Building the Kantorovich potential of three electrons on 6 sites of a diamond lattice

A finite lattice model has three electrons, at most one per site. With coordinates in units of 1/√3, the sites are A (1,0,0), B (2,1,1), C (0,3,1), D (1,2,2), E (3,4,2), F (0,1,3). The screened pair energy 200 exp(−r/3)/r is rounded to w = 143, 71, 55, 34, 28 at squared distances r² = 1, 8/3, 11/3, 19/3, 8. The mean occupations are ρ = A 0.25, B 0.75, C 0.55, D 0.95, E 0.15, F 0.35. A plan is a mixture of configurations (lists of occupied sites) with these means, and V is the least mean repulsion of any plan. No quantum state with these occupations has less.

The pair energies are
    B  C   D  E   F
A 143 55  71 28  55
B     71 143 55  71
C        143 55  71
D            71 143
E                34

Given any potential u on the sites, call a configuration's repulsion minus its sum of u its net energy. If c is the lowest of the 20 net energies, averaging gives V ≥ c + Σ u_i ρ_i. Start from the Hartree potential Σ_{j≠i} w_ij ρ_j, rounded: u = A 228, B 244, C 236, D 264, E 158, F 247. The lowest is ACF, with c = 181 − 228 − 236 − 247 = −530, so V ≥ −530 + 730.75 = 200.75.

If every lowest configuration has at most k electrons in a set S, but ρ(S) > k, raising u on S by δ gains δ(ρ(S) − k), until a fuller configuration ties. Each step scans many sets for an S with a large gain. It lists the configurations that are lowest, then one that ties with them soonest and its present net energy.
1. S = D has ρ = 0.95 but gets none from ACF. ADE has 1 there, at 170 − 228 − 264 − 158 = −480, so δ = 50. Now u = (228, 244, 236, 314, 158, 247), c = −530, V ≥ 248.25.
2. S = BD has ρ = 1.7 but gets at most 1 from ACF, ADE. BDF has 2 there, at 357 − 244 − 314 − 247 = −448, so δ = 82. Now u = (228, 326, 236, 396, 158, 247), c = −612, V ≥ 305.65.
3. S = C has ρ = 0.55 but gets none from ADE, BDF. BCD has 1 there, at 357 − 326 − 236 − 396 = −601, so δ = 11. Now u = (228, 326, 247, 396, 158, 247), c = −612, V ≥ 311.7.
4. S = ACDF has ρ = 2.1 but gets 2 from ADE, BCD, BDF. ACD has 3 there, at 269 − 228 − 247 − 396 = −602, so δ = 10. Now u = (238, 326, 257, 406, 158, 257), c = −632, V ≥ 312.7.
5. S = CEF has ρ = 1.05 but gets 1 from ACD, ADE, ADF, BCD, BDF. BCF has 2 there, at 213 − 326 − 257 − 257 = −627, so δ = 5. Now u = (238, 326, 262, 406, 163, 262), c = −637, V ≥ 312.95.

The lowest configurations can now be mixed into ρ, and such a plan attains the bound:
probability | configuration | repulsion | sum of u
0.4 | BCD | 71 + 143 + 143 = 357 | 994
0.3 | BDF | 143 + 71 + 143 = 357 | 994
0.15 | ADE | 71 + 28 + 71 = 170 | 807
0.1 | ACD | 55 + 71 + 143 = 269 | 906
0.05 | BCF | 71 + 71 + 71 = 213 | 850
Hence V = 0.4·357 + 0.3·357 + 0.15·170 + 0.1·269 + 0.05·213 = 312.95, which is 52.52 below the mean field, Σ_{i<j} w_ij ρ_i ρ_j ≈ 365.47. Relative to that 52.52, the gap was 214% initially, 123% after step 1, 2.4% after step 3 and 0.48% after step 4.

An error in the potential leaves the bound valid, at this price:
change | a lowest configuration | change in c | change in Σ u_i ρ_i | loss
u_D + 5 | ACD | −5 | 4.75 | 0.25
u_D − 5 | BCF | 0 | −4.75 | 4.75
u_B + 5 | BCD | −5 | 3.75 | 1.25
u_B − 5 | ACD | 0 | −3.75 | 3.75
u_C + 5 | ACD | −5 | 2.75 | 2.25
u_C − 5 | ADE | 0 | −2.75 | 2.75
u_F + 5 | ADF | −5 | 1.75 | 3.25
u_F − 5 | ACD | 0 | −1.75 | 1.75